Eight protons and nine neutrons in the 0g9/2 shell with an attraction in J = 6 pairs alone: bounds on the lowest I = 15/2, T = 1/2 level

Eight protons and nine neutrons occupy one j = 9/2 orbit, a finite basis of 20 states. In MeV,
H = −n₆,
where n_J counts the pairs of angular momentum J = 0, …, 9 (isospin 1 for even J, 0 for odd). The lowest level thus has as many J = 6 pairs as its quantum numbers permit. Bound E, the lowest of the two levels with total spin I = 15/2 and isospin T = 1/2.

Bounds are rounded outwards (lower ones down, upper ones up). Gaps and percentages come from the printed numbers.

⟨H⟩ depends only on the mean n_J ≥ 0, so minimizing it under any conditions that every state obeys bounds E from below. There are 17·16/2 = 136 pairs, so E ≥ 136·(−1) = −136. Written as a sum over pairs, T² fixes Y = n₀ + n₂ + n₄ + n₆ + n₈ at T(T + 1)/2 + 3·17·15/8 = 96. Likewise I² fixes X = 2 n₁ + 6 n₂ + 12 n₃ + 20 n₄ + 30 n₅ + 42 n₆ + 56 n₇ + 72 n₈ + 90 n₉ at I(I + 1) + 17·15·j(j + 1) = 255/4 + 25245/4 = 6375. These sum rules give −96.00, at n₆ = 96, n₇ ≈ 36.97 and n₉ = 103/34.

The square of the rank-k multipole operator (k = 2, …, 9) can't be negative. Recoupled into pairs, it is G_k = 17 + 2 Σ R_k(J) n_J ≥ 0, with R_k(J) = −10(−1)^J{9/2 9/2 J; 9/2 9/2 k} (a 6j symbol). The isovector one (k ≥ 1) is G′_k = 51 + 2 (Σ_(J even) − 3 Σ_(J odd)) R_k(J) n_J ≥ 0. The three holes form pairs too. In a channel of w = 2J + 1 (singlet) or 3(2J + 1) (triplet) states, reordering the operators counts h_J = n_J + w(1 − 2·17/20) ≥ 0 of them, so n₀ ≥ 21/10, n₁ ≥ 21/10, n₂ ≥ 21/2, n₃ ≥ 49/10, n₄ ≥ 189/10, n₅ ≥ 77/10, n₆ ≥ 273/10, n₇ ≥ 21/2, n₈ ≥ 357/10 and n₉ ≥ 133/10. The SO(5) quasi-spin Casimir gives n₀ = [(17 − v)(9 − v)/4 + t(t + 1) − 3/4]/10 at seniority v and reduced isospin t. State counting allows (v, t) = (3, 1/2), so n₀ = 21/10.

Of these 28 inequalities the minimum violates 15. Each step imposes the violated one that raises the bound most. Only the closest runners-up are named, and bounds come from the unrounded minima.
1. Imposing n₈ ≥ 357/10 gives E ≥ −60.30, at n₅ = 484/13, n₆ = 603/10, n₇ = 36/13 and n₈ = 357/10. In its place, G₆ (which was −43) would give −76.00, G₇ (which was −30) would give −76.59 and n₄ ≥ 189/10 would give −77.10.
2. Imposing n₄ ≥ 189/10 gives E ≥ −41.40, at n₄ = 189/10, n₅ ≈ 21.24, n₆ = 207/5, n₇ ≈ 18.76 and n₈ = 357/10. In its place, n₂ ≥ 21/2 would give −49.80, G₆ (which was −30) would give −52.99 and n₀ ≥ 21/10 would give −58.20.
3. Imposing n₂ ≥ 21/2 gives E ≥ −30.90, at n₂ = 21/2, n₄ = 189/10, n₅ = 67/10, n₆ = 309/10, n₇ = 333/10 and n₈ = 357/10. In its place, n₀ ≥ 21/10 would give −39.30.
4. Imposing n₀ ≥ 21/10 gives E ≥ −28.80, at n₀ = 21/10, n₂ = 21/2, n₄ = 189/10, n₅ = 43/13, n₆ = 144/5, n₇ = 477/13 and n₈ = 357/10. In its place, n₁ ≥ 21/10 would give no gain.
5. Imposing n₁ ≥ 21/10 gains nothing, but moves the minimum to n₀ = 21/10, n₁ = 21/10, n₂ = 21/2, n₄ = 189/10, n₆ = 144/5, n₇ ≈ 37.09, n₈ = 357/10 and n₉ ≈ 0.806.
6. Imposing n₃ ≥ 49/10 gains nothing, but moves the minimum to n₀ = 21/10, n₁ = 21/10, n₂ = 21/2, n₃ = 49/10, n₄ = 189/10, n₆ = 144/5, n₇ = 879/34, n₈ = 357/10 and n₉ = 243/34.
7. Imposing n₅ ≥ 77/10 gains nothing, but moves the minimum to n₀ = 21/10, n₁ = 21/10, n₂ = 21/2, n₃ = 49/10, n₄ = 189/10, n₅ = 77/10, n₆ = 144/5, n₇ = 417/34, n₈ = 357/10 and n₉ ≈ 13.04.
8. Imposing n₉ ≥ 133/10 gains nothing, but moves the minimum to n₀ = 21/10, n₁ = 21/10, n₂ = 21/2, n₃ = 49/10, n₄ = 189/10, n₅ = 523/65, n₆ = 144/5, n₇ = 303/26, n₈ = 357/10 and n₉ = 133/10.
Now all 28 hold, and n₅ ≥ 77/10 is no longer tight. The linear program's multipliers give a certificate, in which no term after the first is negative in this sector. Using Σ n_J = 136,
H = −28.8 + h₈ + h₄ + h₂ + h₀ − (Y − 96) ≥ −28.8.
Leaving out one group at a time, the linear program falls to −32.61 without the hole pairs, and can spare seniority, the G′_k, the even-rank G_k or the odd-rank G_k.

Trial states in this sector bound E from above. One of greatest G₂, with n_J ≈ 2.10, 2.10, 10.50, 5.22, 19.99, 7.91, 27.66, 10.50, 35.74, 14.28, gives E ≤ −27.66. The best I = 15/2, T = 1/2 vector in 12 determinants (70 ms), with n_J ≈ 2.10, 2.10, 10.50, 5.75, 19.25, 7.70, 27.85, 10.63, 36.31, 13.82, gives E ≤ −27.84. The best vector's excess of 0.96 MeV over −28.80 comes from the certificate's terms (multiplier times value in the unrounded state), led by 1·0.606 for h₈ (63%) and 1·0.349 for h₄ (36%). The other 1% is rounding.

For O of the form a†a†a† (T1) or a†a†a (T2), the three-body terms of O†O + OO† ≥ 0 cancel, which leaves 49 matrix conditions on the n_J, of size ≤ 10. Another minimum of the linear program violates two, above all T2 at rank 7/2 and isospin 3/2. With all 49, a minimum (uncertified) has n_J ≈ 2.10, 2.17, 10.50, 5.12, 18.90, 8.18, 28.80, 10.74, 35.70, 13.79.
conditions | E ≥ | gap | time
sum rules | −96.00 | 6816% | <1 ms
linear program | −28.80 | 96% | 3 ms
+ T1 | −28.80 | 96% | 20 ms
+ T2 | −28.80 | 96% | 60 ms
Gaps to the upper bound are shares of the 1 MeV spread of the pair energies. So −28.80 ≤ E ≤ −27.84 MeV.

Adding ⟨H⟩ ≤ −27.84 and extremizing each n_J encloses its mean in the true lowest state.
J | linear program | + T1, T2
0 | 2.10 to 2.10 | 2.10 to 2.10
1 | 2.10 to 3.11 | 2.10 to 3.09
2 | 10.50 to 11.46 | 10.50 to 11.46
3 | 4.90 to 6.04 | 4.90 to 6.04
4 | 18.90 to 19.86 | 18.90 to 19.86
5 | 7.70 to 9.18 | 7.70 to 9.18
6 | 27.84 to 28.80 | 27.84 to 28.80
7 | 10.50 to 12.00 | 10.50 to 12.00
8 | 35.70 to 36.66 | 35.70 to 36.66
9 | 13.30 to 14.52 | 13.30 to 14.52